Delsarte–Yudin and Cohn–Woo three-point bounds for 41 particles on the sphere S³ with the Riesz repulsion 1/r⁴

N = 41 classical particles lie on the unit sphere in ℝ⁴, and r is the chord between two. The energy E sums 1/r⁴ over all 820 pairs, and E₀ is its minimum.

Bounds are rounded outwards (lower ones down, upper ones up). The percentages that pairs and triples leave or close come from the printed bounds, and shares of the slack are rounded so that they add up.

With t = x·y = 1 − r²/2, a pair has f(t) = 1/(2 − 2t)². The zonal polynomials of S³ are P₁ = t, P₂ = (4t² − 1)/3, P₃ = 2t³ − t, P₄ = (16t⁴ − 12t² + 1)/5, P₅ = (16t⁵ − 16t³ + 3t)/3, P₆ = (64t⁶ − 80t⁴ + 24t² − 1)/7, … By the addition theorem, each structure factor S_k = 1 + (2/41) Σ_pairs P_k(t) is a sum of squares. For h = Σ c_k P_k,
E = 840.5 c₀ − 20.5 h(1) + Σ_pairs (f − h) + 20.5 Σ_(k≥1) c_k S_k,
so E₀ ≥ 840.5 c₀ − 20.5 h(1) if h ≤ f and c₁, c₂, … ≥ 0.

Where should h touch f? The uniform moments are ⟨t^j⟩ = 0, 1/4, 0, 1/8, 0, 5/64, 0, 7/128, … If S₁ to S_m vanished, a particle's 40 partners would have Σ t^j = 41⟨t^j⟩ − 1 = −1, 37/4, −1, 33/8, −1, 141/64, −1, 159/128, … up to j = m. Rule m, the Gauss or Radau quadrature for these sums, puts w partners at each root t of a polynomial. As f's derivatives are nonnegative, its Hermite interpolant there is an h ≤ f. Each has c_k ≥ 0, and proves E₀ ≥ 20.5 Σ w f. The last column is the rule's own 1 + Σ w P_(m+1)(t), which no real configuration can make negative. All entries are calculated from the unrounded t and w.
m | polynomial | t (w) | f(t) | lower bound | S_(m+1)
1 | 40t + 1 | −1/40 (40) | 0.2380 | 195 | −12
2 | (t + 1)(52t − 11) | −1 (7.81), 0.212 (32.19) | 0.06250, 0.4021 | 275 | −13
3 | 48t² + 4t − 11 | −0.522 (19.31), 0.439 (20.69) | 0.1079, 0.7939 | 379 | −6.2
4 | (t + 1)(66t² − 14t − 11) | −1 (2.67), −0.316 (21.37), 0.528 (15.95) | 0.06250, 0.1444, 1.122 | 433.5 | −5.8
5 | 54t³ + 12t² − 23t − 2 | −0.734 (8.97), −0.085 (18.98), 0.596 (12.05) | 0.08316, 0.2125, 1.534 | 476.9 | −2.4
6 | (t + 1)(336t³ − 6t² − 126t + 1) | −1 (1.05), −0.607 (11.09), 0.008 (17.09), 0.617 (10.77) | 0.06250, 0.09675, 0.2540, 1.708 | 489.52 | −0.31
7 | 176t⁴ + 160t³ − 72t² − 60t + 1 | −0.958 (1.5), −0.586 (11.02), 0.016 (16.8), 0.619 (10.69) | 0.06519, 0.09941, 0.2584, 1.720 | 490.17 | 5.8
At m = 8, the rule has a root outside (−1, 1). Rule 7 has S₉ = 1.7, S₁₀ = −2.2, S₁₁ = 0.82, S₁₂ = 0.97, S₁₃ = 1.1. Imposing S_k ≥ 0 up to k = 24 gives 490.96.

For an explicit h of degree 5, round the nodes to −0.7, −0.7, −0.1, −0.1, 0.6, 0.6 (doubled where h is tangent). Calculated unrounded and shown to 4 decimals, f's divided differences are
order 0: 0.0865, 0.0865, 0.2066, 0.2066, 1.5625, 1.5625
order 1: 0.1018, 0.2002, 0.3757, 1.937, 7.8125
order 2: 0.164, 0.2925, 2.2305, 8.3936
order 3: 0.2141, 1.4908, 8.8045
order 4: 0.9821, 5.6259
order 5: 3.5722
h = 0.0865 + 0.1018(t + 0.7) + 0.164(t + 0.7)² + 0.2141(t + 0.7)²(t + 0.1) + 0.9821(t + 0.7)²(t + 0.1)² + 3.5722(t + 0.7)²(t + 0.1)²(t − 0.6)
= 0.2429 + 0.3537t − 0.0205t² + 1.1424t³ + 4.5543t⁴ + 3.5722t⁵
= 0.8071 + 2.0412 P₁ + 2.5464 P₂ + 2.3573 P₃ + 1.4232 P₄ + 0.6698 P₅.
Here f − h = (t + 0.7)²(t + 0.1)²(t − 0.6)² f⁽⁶⁾(ξ)/720 ≥ 0, h(1) = 9.845 and E₀ ≥ 476.

Could real particles follow rule 7? Call its shells A, B, C, D. The polynomials ℓ_a = Σ ℓ_ak P_k that are 1 on shell a and 0 on the others are 0.0111 − 0.2412 P₁ + 0.0645 P₂ − 0.8734 P₃, 0.335 − 0.3644 P₁ + 0.8973 P₂ + 1.8506 P₃, 0.3281 − 0.3 P₁ − 1.9632 P₂ − 1.4142 P₃, 0.3258 + 0.9056 P₁ + 1.0014 P₂ + 0.437 P₃. Sums of their products would be uniform averages, so a pair in shell c, at t, would carry 41 Σ ℓ_ak ℓ_bk P_k(t)/n_k − ℓ_a(1)δ_bc − ℓ_b(1)δ_ac triangles with the other sides a and b, where n_k = 1, 4, 9, 16 counts harmonics. The table uses the unrounded t and ℓ, and takes each triangle on one of its sides.
ab on c | Gram determinant | count
AA on A | −3.515 | −0.039
AB on A | −2.256 | 0.127
AC on A | −0.807 | −0.263
AD on A | −0.083 | 0.671
BB on A | −1.263 | −0.472
BC on A | −0.243 | 1.659
BD on A | 0.05 | 9.703
CC on A | 0.081 | 15.066
CD on A | −0.321 | 0.339
DD on A | −1.418 | −0.025
BB on B | −0.432 | 0.435
BC on B | 0.325 | 4.97
BD on B | 0.355 | 4.676
CC on B | 0.656 | 6.997
CD on B | 0.262 | 4.609
DD on B | −0.557 | 0.085
CC on C | 0.999 | 5.197
CD on C | 0.617 | 4.675
DD on C | 0.247 | 2.96
DD on D | 0.325 | 4.951
The count is negative for AA on A, AC on A, BB on A and DD on A. The count is positive, although a negative determinant forbids the triangle, for AB on A, AD on A, BC on A, CD on A, BB on B and DD on B.

For three distinct particles x, y, z let u = x·y, v = x·z, p = y·z − uv and q = (1 − u²)(1 − v²). The zonal polynomials of the azimuths about x become Q₀ = 1, Q₁ = p, Q₂ = (3p² − q)/2, Q₃ = (5p³ − 3pq)/2, Q₄ = (35p⁴ − 30p²q + 3q²)/8, Q₅ = (63p⁵ − 70p³q + 15pq²)/8, … Averaged over triples, M_k[i, j] = 39⟨u^i v^j Q_k⟩ + ⟨u^(i+j) (1 − u²)^k⟩ is positive semidefinite, by the same addition theorem, and the Gram determinant requires q ≥ p². A semidefinite program adds this up to total degree D, and interval arithmetic verifies its bound.
D | moments | nearest shells t (w) with w > 0.06, uncertified | lower bound | seconds
14 | 146 | …, −0.3 (1.1), −0.08 (8.6), 0.1 (8.6), 0.53 (0.1), 0.62 (10.3) | 491.44 | 3.1
16 | 203 | …, −0.14 (6.9), 0.04 (6.9), 0.16 (4.7), 0.62 (10.1), 0.67 (0.1) | 492.71 | 19

The best of 1000 numerical descents has, numerically, 9 kinds of site, with t from −1 to 0.679. Its verified energy gives 492.71 ≤ E₀ ≤ 499.12. Pairs alone leave 1.6% of the upper bound. Triples close 5.9% of that at D = 14 and 21.4% at D = 16, leaving 1.3%.

At D = 16 the gain over pairs (uncertified) falls to 70% without M₁, 90% without M₂, 75% without M₃ and 85% without M₄. It stays above 95% without any one of q ≥ p², M₀ and M₅. These tests don't cover the other constraints. S₁ to S₁₀ are 0, 0, 0, 0, 0, 0.041, 0.35, 5.3, 0.51, 0.26 in the relaxed optimum (where 0 means under 10⁻⁴) and 1.6×10⁻⁵, 0.00097, 0.0044, 0.0083, 0.024, 0.11, 0.73, 4.4, 0.55, 0.60 in the trial. On the trial, the certificate's slack comes from penalized triangles (61%), M₂ (10%), M₄ (6%), M₅ (6%) and smaller terms (17%). No pair's slack can exceed the gap, so interval bounds on it show that a ground state has every r ≥ 0.45.